The anatomy of a DQG certificate for HNCl⁻, (8e, 6o)

The model geometry is Cs, with these bond lengths in Å: N–Cl 1.86; N–H 1.04. Angle: H–N–Cl 96°. H is the Coulomb Hamiltonian of 8 electrons in the 6 natural orbitals of a ¹A′ CASSCF/cc-pVDZ solution, with 9 inner orbitals (7 a′, 2 a″) kept full. This finite model is defined by its integrals in double precision, and its lower bounds say nothing about the continuum.

Orbitals (Cs labels; main atomic weights):
1 (a″): N 2pπ
2 (a′): mainly s; N 2s 79%, Cl 3p 12%
3 (a′): σ(N–H); N 2p 56%, H 1s 40%
4 (a′): σ(N–Cl); Cl 3p 55%, N 2p 38%
5 (a′): σ*(N–Cl); N 2p 65%, Cl 3p 28%
6 (a′): σ*(N–H); H 1s 53%, N 2p 34%

The determinant Φ with occupations |222200⟩ lies at −514.4348 hartree. E is H's lowest singlet eigenvalue, in millihartree (mEh) from there, and −E will be called the correlation energy. Which spin and symmetry blocks of the D, Q and G conditions carry the lower bound, and which squares hold its slack?

Energy bounds are rounded outwards (lower ones down, upper ones up). The gaps and percentages that follow come from the printed numbers, except the channels' shares in Φ and Ψ, which are rounded to add up to 100%.

⟨H⟩ is linear in the one- and two-electron density matrices (the moments), so its minimum under conditions that every state obeys is a lower bound, here certified in interval arithmetic. The minimizing moments are called the optimum. With annihilators a, occupations n = a†a and their total N, ⟨B†B⟩ ≥ 0 for any linear combination B of monomials aa (D), a†a† (Q) or a†a (G). For aaa (T1) or a†aa (T2), the three-electron terms cancel in ⟨B†B + BB†⟩ ≥ 0. T2′ is ⟨B†B + CC†⟩ ≥ 0, where C is of type a†aa and B adds single annihilators to it. The moments are spin-invariant, and obey the sum rules ⟨X(N − 8)⟩ = ⟨XS_z⟩ = 0 for X = 1 or a†a. So the 8 electrons form 10 singlet and 18 triplet pairs, and the 4 holes 3 and 3. The singlet operators are P(p,q) = (a_p↑a_q↓ + a_q↑a_p↓)/√2, P(p,p) = a_p↑a_p↓ and C(p,q) = (a†_p↑a_q↑ + a†_p↓a_q↓)/√2, and the triplets are represented by R(p,q) = a_p↑a_q↑ and M(p,q) = a†_p↑a_q↓. Each condition thus splits into a singlet and a triplet channel, which are matrices with a row for each operator.

Full CI (65 ¹A′ functions) gives a state Ψ with the leading weights |222200⟩ 0.962, |222020⟩ 0.018, |220202⟩ 0.010, |221111⟩ 0.0028, |202220⟩ 0.0023, |022220⟩ 0.0016 and occupations 1.996, 1.994, 1.973, 1.959, 0.050, 0.028. Ψ proves E ≤ −52.1207 and is numerically exact, so a lower bound's gap to that is its own slack. DQG gives E ≥ −54.40 in 0.1 s, a gap of 2.2793 mEh, or 4.4% of the correlation energy.

The multipliers found write H − L = Σ w B†B, with L the bound and w ≥ 0 in mEh, up to the sum rules and the spin average. So in Φ the squares add up to −L = 54.4 mEh. These are the largest, with the leading terms of each normalized B (all such details are uncertified).
block | terms of B that annihilate Φ | its other terms | w | ⟨B†B⟩ in Φ | product
G singlet A′ | 0.89 C(3,6) − 0.24 C(4,5) − 0.20 C(2,6) + … | 0.11 C(6,3) + 0.11 C(3,3) − 0.08 C(5,4) − 0.08 C(2,2) − 0.06 C(1,1) + … | 1022 | 0.021 | 21.5
Q singlet A′ | 0.80 P†(2,2) − 0.50 P†(2,4) + 0.20 P†(4,4) + … | 0.08 P†(5,5) + 0.04 P†(6,6) − 0.02 P†(5,6) | 1063 | 0.0084 | 8.93
G singlet A′ | 0.77 C(4,5) + 0.34 C(2,5) + 0.24 C(6,6) + … | 0.19 C(3,3) + 0.10 C(5,4) − 0.09 C(4,4) − 0.06 C(2,2) − 0.04 C(1,1) + … | 571 | 0.010 | 5.71
D singlet A′ | 0.98 P(6,6) + 0.16 P(5,5) + … | 0.11 P(3,3) + 0.03 P(2,2) + 0.03 P(1,1) + 0.02 P(4,4) − 0.02 P(3,4) + … | 267 | 0.014 | 3.74
That is 73% of the sum.

In Ψ they add up to the gap, and the bound would be exact if every B annihilated Ψ. These are the largest there.
block | terms of B that annihilate Φ | its other terms | w | ⟨B†B⟩ in Ψ | product
G singlet A′ | 0.89 C(3,6) − 0.24 C(4,5) − 0.20 C(2,6) + … | 0.11 C(6,3) + 0.11 C(3,3) − 0.08 C(5,4) − 0.08 C(2,2) − 0.06 C(1,1) + … | 1022 | 0.00028 | 0.286
G singlet A′ | 0.50 C(2,3) + 0.38 C(4,6) + 0.35 C(2,6) + … | −0.12 C(3,3) + 0.05 C(4,4) + 0.05 C(2,2) + 0.02 C(1,1) + 0.02 C(5,2) + … | 248 | 0.0012 | 0.298
G singlet A′ | 0.77 C(4,5) + 0.34 C(2,5) + 0.24 C(6,6) + … | 0.19 C(3,3) + 0.10 C(5,4) − 0.09 C(4,4) − 0.06 C(2,2) − 0.04 C(1,1) + … | 571 | 0.00049 | 0.280
G singlet A′ | 0.47 C(2,6) − 0.42 C(2,3) − 0.37 C(3,5) + … | 0.05 C(3,3) − 0.05 C(5,4) − 0.05 C(1,1) + 0.02 C(5,2) + 0.01 C(6,3) + … | 282 | 0.00086 | 0.243
That is 49% of the sum.

Each channel's share of those two sums, over all its squares before rounding, and the bound without it:
channel | rows | in Φ | in Ψ | E ≥ without it | factor on the gap
D singlet | 21 | 7% | 4% | −55.37 | ×1.43
D triplet | 15 | < 1% | < 1% | −54.40 | ×1.00
Q singlet | 21 | 32% | 13% | −68.98 | ×7.40
Q triplet | 15 | < 1% | 17% | −56.17 | ×1.78
G singlet | 36 | 52% | 55% | −116.3 | ×28.2
G triplet | 36 | 9% | 11% | −58.00 | ×2.58

Without the G singlet, the optimum violates G, for example on orbitals 3 [σ(N–H)], 4 [σ(N–Cl)], 5 [σ*(N–Cl)] and 6 [σ*(N–H)]. Take B₁ = a†₆↓a₃↓, B₂ = a†₅↑a₄↑ and B₃ = a†₃↑a₆↑.
rounded mean of | Ψ | optimum
B₁†B₁ = n₃↓(1−n₆↓) = n₃↓ − n₃↓n₆↓ | 0.985 | 0.959
B₂†B₂ = n₄↑(1−n₅↑) = n₄↑ − n₄↑n₅↑ | 0.975 | 0.954
B₃†B₃ = (1−n₃↑)n₆↑ = n₆↑ − n₃↑n₆↑ | 0.013 | 0.040
B₁†B₂ = a†₃↓a₆↓a†₅↑a₄↑ = −a†₃↓a†₅↑a₆↓a₄↑ | −0.006 | 0.000
B₁†B₃ = a†₃↓a₆↓a†₃↑a₆↑ = a†₃↑a†₃↓a₆↓a₆↑ | −0.103 | −0.191
B₂†B₃ = a†₄↑a₅↑a†₃↑a₆↑ = −a†₃↑a†₄↑a₆↑a₅↑ | 0.024 | 0.192
For B = B₁ − B₂ + 4B₃, the last column gives ⟨B†B⟩ = 0.959 + 0.954 + 16×0.040 − 2×0.000 − 8×0.191 − 8×0.192 = −0.511, against 1.164 in Ψ.

Without the Q singlet, the optimum violates Q, for example on orbitals 4 [σ(N–Cl)] and 5 [σ*(N–Cl)]. Take B₁ = a†₅↑a†₅↓ and B₂ = a†₄↑a†₄↓.
rounded mean of | Ψ | optimum
B₁†B₁ = (1−n₅↑)(1−n₅↓) = 1 − n₅↑ − n₅↓ + n₅↑n₅↓ | 0.973 | 0.945
B₂†B₂ = (1−n₄↑)(1−n₄↓) = 1 − n₄↑ − n₄↓ + n₄↑n₄↓ | 0.018 | 0.007
B₁†B₂ = a₅↓a₅↑a†₄↑a†₄↓ = a†₄↑a†₄↓a₅↓a₅↑ | −0.133 | −0.158
For B = B₁ + 4B₂, the last column gives ⟨B†B⟩ = 0.945 + 16×0.007 − 8×0.158 = −0.207, against 0.197 in Ψ.

Without the G triplet, the optimum violates G, for example on orbitals 4 [σ(N–Cl)] and 6 [σ*(N–H)]. Take B₁ = a†₄↑a₄↓ and B₂ = a†₆↑a₆↓.
rounded mean of | Ψ | optimum
B₁†B₁ = (1−n₄↑)n₄↓ = n₄↓ − n₄↑n₄↓ | 0.002 | 0.000
B₂†B₂ = (1−n₆↑)n₆↓ = n₆↓ − n₆↑n₆↓ | 0.002 | −0.001
B₁†B₂ = a†₄↓a₄↑a†₆↑a₆↓ = a†₄↓a†₆↑a₆↓a₄↑ | 0.000 | 0.004
The last column's −0.001 for B₂ is already impossible, and the cross term makes it worse. For B = B₁ − B₂, ⟨B†B⟩ = 0.000 − 0.001 − 2×0.004 = −0.009, against 0.004 in Ψ.

Without the Q triplet, the optimum violates Q, for example on orbitals 1 [N 2pπ], 3 [σ(N–H)] and 4 [σ(N–Cl)]. Take B₁ = a†₁↑a†₃↑ and B₂ = a†₁↑a†₄↑.
rounded mean of | Ψ | optimum
B₁†B₁ = (1−n₁↑)(1−n₃↑) = 1 − n₁↑ − n₃↑ + n₁↑n₃↑ | 0.0000 | 0.0003
B₂†B₂ = (1−n₁↑)(1−n₄↑) = 1 − n₁↑ − n₄↑ + n₁↑n₄↑ | 0.0000 | 0.0002
B₁†B₂ = −(1 − n₁↑)a†₄↑a₃↑ | 0.0000 | 0.0015
In the last column the cross term's size exceeds the Cauchy–Schwarz limit √(0.0003×0.0002) = 0.0002. For B = B₁ − B₂, ⟨B†B⟩ = 0.0003 + 0.0002 − 2×0.0015 = −0.0025, against 0.0000 in Ψ.

Without the D singlet, the optimum violates D, for example on orbitals 3 [σ(N–H)], 5 [σ*(N–Cl)] and 6 [σ*(N–H)]. Take B₁ = a₃↓a₃↑, B₂ = a₅↓a₅↑ and B₃ = a₆↓a₆↑.
rounded mean of | Ψ | optimum
B₁†B₁ = n₃↑n₃↓ | 0.9845 | 0.9847
B₂†B₂ = n₅↑n₅↓ | 0.0229 | 0.0247
B₃†B₃ = n₆↑n₆↓ | 0.0118 | 0.0111
B₁†B₂ = a†₃↑a†₃↓a₅↓a₅↑ | −0.0139 | −0.0314
B₁†B₃ = a†₃↑a†₃↓a₆↓a₆↑ | −0.1029 | −0.1055
B₂†B₃ = a†₅↑a†₅↓a₆↓a₆↑ | 0.0031 | −0.0064
For B = B₁ + 3B₂ + 7B₃, the last column gives ⟨B†B⟩ = 0.9847 + 9×0.0247 + 49×0.0111 − 6×0.0314 − 14×0.1055 − 42×0.0064 = −0.1833, against 0.3750 in Ψ.

Dropping a single symmetry block of G gives these lower bounds, and factors on the gap.
symmetry | rows | singlet | triplet
A′ | 26 | −116.3 (×28.2) | −57.96 (×2.56)
A″ | 10 | −54.41 (×1.00) | −54.40 (×1.00)

Adding three-index channels to DQG, one at a time:
added | rows | E ≥ | gap closed | seconds
T1 doublet | 70 | −53.646 | 33% | 0.1
T1 quartet | 20 | −54.40 | 0% | 0.09
T2′ doublet | 222 | −52.1782 | 97% | 1.1
T2′ quartet | 90 | −52.528 | 82% | 0.2
all four | 402 | −52.1734 | 98% | 0.9